Handy–Bessis bounds for the potential 0.4x⁶ − x⁴ − 5x² on −2 < x < 2

A particle is held in −2 < x < 2 by hard walls, where ψ = 0. It has H = p² + V, with V = 0.4x⁶ − x⁴ − 5x² and ħ = 2m = 1. V has local minima of −13.2 at x ≈ ±1.74; a local maximum of 0 at x = 0. Bound the lowest level, E₀.

Bounds, including derived ones, are rounded outwards (lower ones down, upper ones up). Widths and widening factors come from the printed numbers.

The lowest state has no node, so μₜ = ∫xᵗψ dx are the moments of a positive measure. For a test function h, (H − E)h = R with
  R = −h″ + (0.4x⁶ − x⁴ − 5x² − E)h.
At E = E₀, ∫Rψ dx = −σh(−2) − σh(2), where σ = |ψ′| at x = 2. Taking h = xᵗ for even t gives
  0.4μₜ₊₆ − μₜ₊₄ − 5μₜ₊₂ − Eμₜ − t(t − 1)μₜ₋₂ + 2σ·2ᵗ = 0
With μ₀ = 1, in terms of E, μ₂, μ₄ and μ₆,
  σ = 0.5E + 2.5μ₂ + 0.5μ₄ − 0.2μ₆
  μ₈ = 5 − 10E − 50μ₂ + 2.5Eμ₂ + 2.5μ₄ + 6.5μ₆
  μ₁₀ = 12.5 − 65E − 295μ₂ + 6.25Eμ₂ − 33.75μ₄ + 2.5Eμ₄ + 44.75μ₆
  μ₁₂ = 93.75 − 447.5E − 2162.5μ₂ + 46.875Eμ₂ − 138.125μ₄ + 6.25Eμ₄ + 257.125μ₆ + 2.5Eμ₆
  μ₁₄ = (6250 − 40940E − 400E² − 196700μ₂ + 1125Eμ₂ + 100E²μ₂ − 22515μ₄ + 850Eμ₄ + 25571μ₆ + 360Eμ₆)/16

Their Hankel matrix must be positive, also when weighted by 4 − x². For instance,
  μ₄μ₈ − μ₆² = 5μ₄ − 10Eμ₄ − 50μ₂μ₄ + 2.5Eμ₂μ₄ + 2.5μ₄² + 6.5μ₄μ₆ − μ₆² ≥ 0
Where that fails, some h has R > 0 and is not negative at a wall, which the integral above forbids at E₀. At E = −6.2,
  h = x⁸ − 9x⁶ + 13x⁴ + 26x² + 10
  h″ = 56x⁶ − 270x⁴ + 156x² + 52
  R = 0.4x¹⁴ − 4.6x¹² + 9.2x¹⁰ + 48.6x⁸ − 198.8x⁶ + 210.6x⁴ − 44.8x² + 10
R is positive for −2 < x < 2, with minimum 1.2 at x ≈ ±1.42. As h > 0 too, the local energy E + R/h exceeds E, and E₀ > −6.2 (Barta).
At E = −5.41,
  h = −x¹² + 11.6x¹⁰ − 37x⁸ − 9x⁶ + 66.5x⁴ + 274.7x² + 103
  h″ = −132x¹⁰ + 1044x⁸ − 2072x⁶ − 270x⁴ + 798x² + 549.4
  R = −0.4x¹⁸ + 5.64x¹⁶ − 21.4x¹⁴ − 30.01x¹² + 415.356x¹⁰ − 1155.79x⁸ + 1457.31x⁶ − 846.735x⁴ + 173.127x² + 7.83
R is positive for −2 < x < 2, with minimum 1.3 at x ≈ ±0.843. Also h > 0, so E₀ > −5.41.
At E = −4.8,
  h = −x⁸ + 7.8x⁶ − 10x⁴ − 19x² − 7
  h″ = −56x⁶ + 234x⁴ − 120x² − 38
  R = −0.4x¹⁴ + 4.12x¹² − 6.8x¹⁰ − 41.4x⁸ + 159.64x⁶ − 180x⁴ + 63.8x² + 4.4
R is positive for −2 < x < 2, with minimum 3.2 at x ≈ ±0.965. Here h(2) = 0.2, and h changes sign just inside the walls. Kept only where h < 0, so that hR < 0, the test function is a trial state of energy below E, so E₀ < −4.8.
At E = −5.3,
  h = x¹² − 11.6x¹⁰ + 34x⁸ + 32x⁶ − 96x⁴ − 328x² − 121.5
  h″ = 132x¹⁰ − 1044x⁸ + 1904x⁶ + 960x⁴ − 1152x² − 656
  R = 0.4x¹⁸ − 5.64x¹⁶ + 20.2x¹⁴ + 42.1x¹² − 433.88x¹⁰ + 1029x⁸ − 975x⁶ + 292.7x⁴ + 21.1x² + 12.05
R is positive for −2 < x < 2, with minimum 1.6 at x ≈ ±1.64. Here h(2) = 0.1, and h changes sign just inside the walls, so E₀ < −5.3.
The table has the best bounds found as more moments are used, each with an exactly checked h. Diagonalization guides the search for E. The interval's width is relative to the first excitation energy, E₁ − E₀ ≈ 0.0973.

moments up to | largest parity block | E₀ | width | seconds
x⁶ | 2 | ≥ −13.211 | — | 0.03
x⁸ | 3 | ≥ −11.422 | — | 0.03
x¹⁰ | 3 | [−7.318, 0.636] | 82 | 0.05
x¹² | 4 | [−7.291, −2.388] | 50 | 0.04
x¹⁴ | 4 | [−5.964, −4.995] | 10 | 0.04
x¹⁶ | 5 | [−5.778, −5.030] | 7.7 | 0.04
x²⁰ | 6 | [−5.397, −5.340] | 0.59 | 0.05
x²⁴ | 7 | [−5.3730, −5.3698] | 0.033 | 0.07
x²⁸ | 8 | [−5.37129, −5.37115] | 0.0014 | 0.08
x³² | 9 | [−5.3712271, −5.3712231] | 4.1×10⁻⁵ | 0.09
x⁴⁰ | 11 | [−5.3712249815, −5.3712249791] | 2.5×10⁻⁸ | 0.2

With moments up to x²⁰: leaving out the matrix weighted by 4 − x² widens the interval to [−8.292, −4.992], by a factor of 58.

E₀ is concave in the coefficient of x⁶ in V, with slope ⟨x⁶⟩. The same method gives E₀ ≥ −5.454750552 at 0.39 and E₀ ≥ −5.288999529 at 0.41. The chords to E₀ ≤ −5.3712249791 at 0.4 put ⟨x⁶⟩ in [8.22, 8.36], and diagonalization gives 8.29.

Let E* be the lowest level for odd states. With test functions x h, and now μₜ = ∫xᵗ x ψ dx and σ = x |ψ′| at x = 2,
  R = −h″ − 2x⁻¹h′ + (0.4x⁶ − x⁴ − 5x² − E)h
  0.4μₜ₊₆ − μₜ₊₄ − 5μₜ₊₂ − Eμₜ − t(t + 1)μₜ₋₂ + 2σ·2ᵗ = 0
  σ = 0.5E + 2.5μ₂ + 0.5μ₄ − 0.2μ₆
  μ₈ = 15 − 10E − 50μ₂ + 2.5Eμ₂ + 2.5μ₄ + 6.5μ₆
  μ₁₀ = 37.5 − 65E − 275μ₂ + 6.25Eμ₂ − 33.75μ₄ + 2.5Eμ₄ + 44.75μ₆
At E = −5.4,
  h = −x¹⁰ + 13.8x⁸ − 60x⁶ + 55x⁴ + 77x² + 143.4
  h′ = −10x⁹ + 110.4x⁷ − 360x⁵ + 220x³ + 154x
  h″ = −90x⁸ + 772.8x⁶ − 1800x⁴ + 660x² + 154
  R = −0.4x¹⁶ + 6.52x¹⁴ − 32.8x¹² + 7.6x¹⁰ + 460.32x⁸ − 1612.24x⁶ + 2288.6x⁴ − 1401.2x² + 312.36
R is positive for −2 < x < 2, with minimum 2.0 at x ≈ ±1.50. Also h > 0, so E* > −5.4.
At E = −5.1,
  h = x¹⁰ − 14x⁸ + 60x⁶ − 45x⁴ − 109x² − 123.8
  h′ = 10x⁹ − 112x⁷ + 360x⁵ − 180x³ − 218x
  h″ = 90x⁸ − 784x⁶ + 1800x⁴ − 540x² − 218
  R = 0.4x¹⁶ − 6.6x¹⁴ + 33x¹² − 2.9x¹⁰ − 480x⁸ + 1598.48x⁶ − 2080.7x⁴ + 963.1x² + 22.62
R is positive for −2 < x < 2, with minimum 1.7 at x ≈ ±1.25. Here h(2) = 0.2, and h changes sign just inside the walls, so E* < −5.1.
Moments up to x⁴⁰ put E* in [−5.2739499971, −5.2739499968], and E* − E₀ in [0.0972749820, 0.0972749847].